Bounds on the spin states of ions of spin 1 and 3/2 bridged by a radical ligand

The cluster has six orbitals and six electrons, with model parameters in eV:
- ion A: orbitals d₁ and d₂ at ε = −8.5; U = 6, J = 1
- ligand L: orbital π at ε = −0.5; U = 3
- ion B: orbitals d₁, d₂ and d₃ at ε = −12.5; U = 6, J = 1
Each atom has Σ εᵢnᵢ + U Σ nᵢ↑nᵢ↓, plus Kanamori's (U − 5J/2)nᵢnⱼ − 2J Sᵢ·Sⱼ + J(c†ᵢ↑c†ᵢ↓cⱼ↓cⱼ↑ + h.c.) for each pair of its orbitals. The hopping −t Σσ (c†ᵢσ cⱼσ + h.c.) has t = 0.5 for A(d₁)–L(π) and B(d₁)–L(π); t = 0.3 for A(d₁)–B(d₁).

E(S) is this finite model's lowest energy with total spin S, measured from −43 eV, the rounded minimum without hopping. Which spin is lowest, and how much of the Hilbert space does a proof need?

Bounds are rounded outwards (lower ones down, upper ones up, after a tiny safety margin that can shift even round values). Unless stated otherwise, differences and percentages come from the printed numbers.

Write n(s) for an atom with n electrons and spin s. The atomic multiplets used below are
- A: 1(1/2) at −8.5; 2(1) at −14; 2(0) at −12; 3(1/2) at −12.5
- L: 0(0) at 0; 1(1/2) at −0.5; 2(0) at 2
- B: 2(1) at −22; 2(0) at −20; 3(3/2) at −28.5; 3(1/2) at −25.5; 4(1) at −27; 4(0) at −25

Sort the states of spin S into classes by the multiplet on each atom. If a state's parts have lengths xₖ, then ⟨H⟩ ≥ Σ fₖxₖ² − 2Σ τₖₗxₖxₗ, where fₖ is class k's atomic energy and τₖₗ, for l < k, is the norm of the hopping between two classes. So this comparison matrix's lowest eigenvalue bounds E(S) from below. H also conserves the parity of the electron count in each of {A(d₁), L(π), B(d₁)}, A(d₂), B(d₂) and B(d₃), so each parity sector can have its own matrix, and E(S) is at least the least of their bounds. Numerically a lowest state lies in (odd, odd, odd, odd) for S = 0 and 2. There the matrix has 13 classes for S = 0 and nine classes for S = 2.

class | A L B | f | τ to earlier rows, S = 0 | τ to earlier rows, S = 2 | x² at the bound, S = 2 | true weight
1 | 2(1) 1(1/2) 3(3/2) | 0 | – | – | 0.831 | 0.856
2 | 2(0) 1(1/2) 3(3/2) | 2 | no such state | – | 0.004 | 0.002
3 | 2(1) 0(0) 4(1) | 2 | 0.577 to 1 | 0.577 to 1 | 0.071 | 0.062
4 | 3(1/2) 0(0) 3(3/2) | 2 | no such state | 0.612 to 1, 0.354 to 2, 0.300 to 3 | 0.077 | 0.071
5 | 2(1) 1(1/2) 3(1/2) | 3 | 0.408 to 3 | 0.408 to 3 | 0.002 | 0.001
6 | 2(0) 1(1/2) 3(1/2) | 5 | – | no such state | – | –
7 | 3(1/2) 0(0) 3(1/2) | 5 | 0.300 to 3, 0.612 to 5, 0.354 to 6 | no such state | – | –
8 | 2(0) 0(0) 4(0) | 6 | 0.707 to 6, 0.300 to 7 | no such state | – | –
9 | 1(1/2) 1(1/2) 4(1) | 7 | 0.346 to 1, 0.500 to 3, 0.122 to 5, 0.212 to 6 | 0.274 to 1, 0.212 to 2, 0.500 to 3, 0.245 to 5 | 0.003 | 0.0006
10 | 1(1/2) 2(0) 3(3/2) | 8 | no such state | 0.612 to 1, 0.354 to 2, 0.500 to 9 | 0.005 | 0.004
11 | 3(1/2) 1(1/2) 2(1) | 8 | 0.346 to 1, 0.122 to 5, 0.212 to 6, 0.500 to 7 | 0.274 to 1, 0.212 to 2, 0.500 to 4, 0.245 to 5 | 0.003 | 0.0002
12 | 1(1/2) 1(1/2) 4(0) | 9 | 0.367 to 5, 0.212 to 6, 0.500 to 8 | no such state | – | –
13 | 2(1) 2(0) 2(1) | 9 | 0.577 to 1, 0.408 to 5, 0.500 to 11 | 0.577 to 1, 0.408 to 5, 0.300 to 10, 0.500 to 11 | 0.004 | 0.003
14 | 3(1/2) 1(1/2) 2(0) | 10 | 0.367 to 5, 0.212 to 6, 0.500 to 7 | no such state | – | –
15 | 1(1/2) 2(0) 3(1/2) | 11 | 0.612 to 5, 0.354 to 6, 0.500 to 9, 0.500 to 12, 0.300 to 13 | no such state | – | –
16 | 2(0) 2(0) 2(0) | 13 | 0.707 to 6, 0.500 to 14, 0.300 to 15 | no such state | – | –

With their entries unrounded, the matrices' lowest eigenvalues are at least −0.246 and −0.477. Next, keep all states below a cut in f. Alone they give an upper bound. Keeping their coupling to the rest, whose own block is replaced by floors from its comparison matrix, gives a lower bound. For S = 2 the cuts keep 2, 9, 18 and 35 of 35 states. The last row is a verified diagonalization, and the others took 0.8 s in all.

method | E(0) | E(1) | E(2) | E(3)
classes by charge alone | ≥ −0.533 | ≥ −0.690 | ≥ −0.637 | ≥ −0.001
classes by multiplet | ≥ −0.254 | ≥ −0.504 | ≥ −0.486 | ≥ −0.001
classes by multiplet and parity | ≥ −0.246 | ≥ −0.484 | ≥ −0.477 | ≥ −0.001
cut at 1 eV | [−0.246, 0.001] | [−0.484, 0.001] | [−0.477, 0.001] | [−0.001, 0.001]
cut at 3 eV | [−0.246, −0.154] | [−0.464, −0.244] | [−0.384, −0.305] | [−0.001, 0.001]
cut at 6 eV | [−0.219, −0.160] | [−0.324, −0.249] | [−0.383, −0.309] | [−0.001, 0.001]
cut at 10 eV | [−0.219, −0.218] | [−0.320, −0.319] | [−0.377, −0.376] | [−0.001, 0.001]
all states | [−0.2183, −0.2182] | [−0.3195, −0.3194] | [−0.3766, −0.3765] | [−0.0001, 0.0001]

For S = 2 the multiplet bound in the sector shown misses the last row's upper end by 0.1005 eV, or 27% of |E(2)|, which measures the gain from hopping. Making the true state's couplings between classes all negative accounts for 9% of the unrounded slack; that part is interference around loops of classes. The ground state is a quintet, and the triplet is 57.0 to 57.2 meV higher. Given its upper bound, the rows down to the cut at 6 eV already exclude the other spins shown. Comparing the bounds by multiplet and parity with each other would wrongly favour S = 1.

With every hopping scaled, the bound by multiplet and parity and a numerical eigenvector give these brackets.

factor | E(0) | E(1) | E(2) | E(3) | width/|E(2)|
0.25 | [−0.01498, −0.01452] | [−0.0303, −0.0207] | [−0.0298, −0.0239] | [−0.00001, 0.00001] | 25%
0.5 | [−0.0607, −0.0570] | [−0.123, −0.082] | [−0.122, −0.096] | [−0.00001, 0.00001] | 27%
1.5 | [−0.555, −0.468] | [−1.045, −0.678] | [−1.008, −0.792] | [−0.00001, 0.00001] | 27%
2 | [−0.985, −0.795] | [−1.766, −1.125] | [−1.648, −1.295] | [−0.00001, 0.00001] | 27%